Stretching zero-point energy of acetone cyanohydrin

Consider the 7 bonds to hydrogen of acetone cyanohydrin (SMILES CC(C)(O)C#N), with the dihedral C(also bonded to N)–C–O–H near 65°, leaving out all other motion: 1 is C–H (1.100 Å, a = 1.92 Å⁻¹); 2 is C–H (1.102 Å, a = 1.93 Å⁻¹); 3 is C–H (1.100 Å, a = 1.92 Å⁻¹); 4 is O–H (0.968 Å, a = 2.35 Å⁻¹); 5 is C–H (1.100 Å, a = 1.92 Å⁻¹); 6 is C–H (1.099 Å, a = 1.92 Å⁻¹); 7 is C–H (1.099 Å, a = 1.92 Å⁻¹). With Δrᵢ a bond's extension and aᵢ its Morse parameter, let xᵢ = aᵢΔrᵢ ∈ ℝ, pᵢ = −i∂/∂xᵢ and yᵢ = 1 − exp(−xᵢ). Wilson's kinetic matrix and B3LYP/def2-SVP force constants, rounded and without couplings under 0.4%, give symmetric matrices g and f. In cm⁻¹, H = p·gp + y·fy, with

p·gp = 66.8(p₁² + p₃² + p₅² + p₆² + p₇²) + 67.5p₂² + 98.2p₄² − 3.3(p₁p₂ + p₅p₇) − 3.4(p₁p₃ + p₅p₆ + p₆p₇) − 3.2p₂p₃,
y·fy = 36500(y₁² + y₃² + y₅²) + 35600y₂² + 37000y₄² + 36700y₆² + 36800y₇².

Bound its lowest eigenvalue E. All claims are about this model, not about experiment.

Bounds, including any figure marked "at least", are rounded outwards (lower ones down, upper ones up); within lower bounds, ε and d·η/2 are rounded up, and the bonds' energies down. The percentages below come from the printed numbers.

Uncoupled, each bond would be a Morse oscillator with energy √(gᵢᵢfᵢᵢ) − gᵢᵢ/4, in all 1544.774 + 1533.286 + 1544.774 + 1881.598 + 1544.774 + 1549.046 + 1551.178 = 11149.430. Since |2gᵢⱼpᵢpⱼ| ≤ ε(gᵢᵢpᵢ² + gⱼⱼpⱼ²) for ε = |gᵢⱼ|/√(gᵢᵢgⱼⱼ), and likewise for f, paying for the cross terms leaves the shares (0.949, 0.951, 0.95, 1, 0.949, 0.948, 0.949) of the gᵢᵢ and (1, 1, 1, 1, 1, 1, 1) of the fᵢᵢ. So E ≥ 1505.28 + 1495.65 + 1506.07 + 1881.59 + 1505.28 + 1508.66 + 1511.52 = 10914.05, and with one quantum in bond 2 the next level is at least 13809.08.

Completing a square with any vector field F(x) gives p·gp ≥ div F − F·g⁻¹F. Take F = N(y − η) for a matrix N with diagonal d, so that div F = Σdᵢ(1 − yᵢ), and put η = f⁻¹d/2. What remains is a quadratic form, and

E ≥ tr N − d·η/2 whenever f − Nᵀg⁻¹N ⪰ 0.

For N = diag(1522, 1512, 1522.6, 1906.1, 1521.7, 1525.4, 1528.1) that matrix has the pivots 1780, 1270, 0.846, 1.86, 1790, 1360, 2.54, and E ≥ 11037.9 − 119.93. The choice N = √(gf) makes the matrix vanish. Its trace is half the sum of the harmonic frequencies 3036.9, 3049.9, 3145.4, 3162.5, 3165.4, 3173.3, 3812.3, which before their rounding is at least 11272.880. It has d = (1561.23, 1549.93, 1561.23, 1906.15, 1561.22, 1565.49, 1567.63) and η = (0.0214, 0.0218, 0.0214, 0.0258, 0.0214, 0.0213, 0.0213), whose unrounded values give d·η/2 ≤ 124.894.

From above, take the product of exp(−bᵢ(1 − mᵢ)xᵢ + bᵢyᵢ), with b = (23.38, 22.97, 23.38, 19.41, 23.38, 23.44, 23.47) and means ⟨y⟩ = m = (0.0214, 0.0218, 0.0214, 0.0258, 0.0214, 0.0213, 0.0213). Its energy is 5512.74 (kinetic) + 5511.64 (variances) + 125.04 (m·fm). Ritz's method multiplies it by polynomials in y. Each distance below is to the best opposite bound, 11147.997742 or 11147.997744, relative to the anharmonic correction 124.894.

method | bound | distance | time
N diagonal | ≥ 10917.97 | 184% | 30 ms
N on bonds that meet (19 entries) | ≥ 11147.986 | 0.0094% | 30 ms
N full (49 entries) | ≥ 11147.986 | 0.0094% | 10 ms
degree 0 (1 function) | ≤ 11149.5 | 1.2% | 50 ms
degree 2 (36 functions) | ≤ 11148.019 | 0.017% | 50 ms
degree 4 (330 functions) | ≤ 11147.997778 | 2.9×10⁻⁵% | 60 ms
degree 6 (1716 functions) | ≤ 11147.997744 | 1.6×10⁻⁶% | 100 ms

Temple's inequality, with the variance 0.002056 at degree 6 and the next level's bound 13809.08, gives E ≥ 11147.997742. That beats the full N. So 11147.997742 ≤ E ≤ 11147.997744 for acetone cyanohydrin, and the uncoupled value is too high by at least 1.4.

Forcing some entries of N to zero, and maximizing its trace again, shows what the 5 kinds of pair with the largest |NᵢⱼNⱼᵢ| are worth; the loss is the fall in the lower bound. Couplings are relative to the geometric mean of the diagonal, and the correlation of the y's is the Ritz state's.

pairs | bonds | in g | in f | correlation | loss
(6,7) | C–H, C–H | −0.025 | 0 | −0.013 | 39
(5,6) | C–H, C–H | −0.025 | 0 | −0.013 | 39
(1,3) | C–H, C–H | −0.025 | 0 | −0.013 | 39
(5,7) | C–H, C–H | −0.025 | 0 | −0.012 | 38
(1,2) | C–H, C–H | −0.025 | 0 | −0.012 | 38

For other masses, recalculate the full N, and the Ritz value at degree 6 with b and m adapted to the new g. A deuteron on bond 1 makes g₁₁ = 35.99 and 10740.073 ≤ E ≤ 10740.086. A deuteron on bond 2 makes g₂₂ = 36.37 and 10743.226 ≤ E ≤ 10743.238. A deuteron on bond 3 makes g₃₃ = 35.99 and 10740.081 ≤ E ≤ 10740.094. A deuteron on bond 4 makes g₄₄ = 52.05 and 10641.126 ≤ E ≤ 10641.138. A deuteron on bond 5 makes g₅₅ = 35.99 and 10740.071 ≤ E ≤ 10740.084. A deuteron on bond 6 makes g₆₆ = 35.99 and 10738.926 ≤ E ≤ 10738.939. A deuteron on bond 7 makes g₇₇ = 35.99 and 10738.367 ≤ E ≤ 10738.380. In this model deuterium therefore prefers bond 4 (O–H), by at least 97 cm⁻¹.

Gaps and ratios use the printed bounds unless stated. Intermediate decimals and uncertified values are each rounded from full precision. The final lower bound is from Temple's inequality.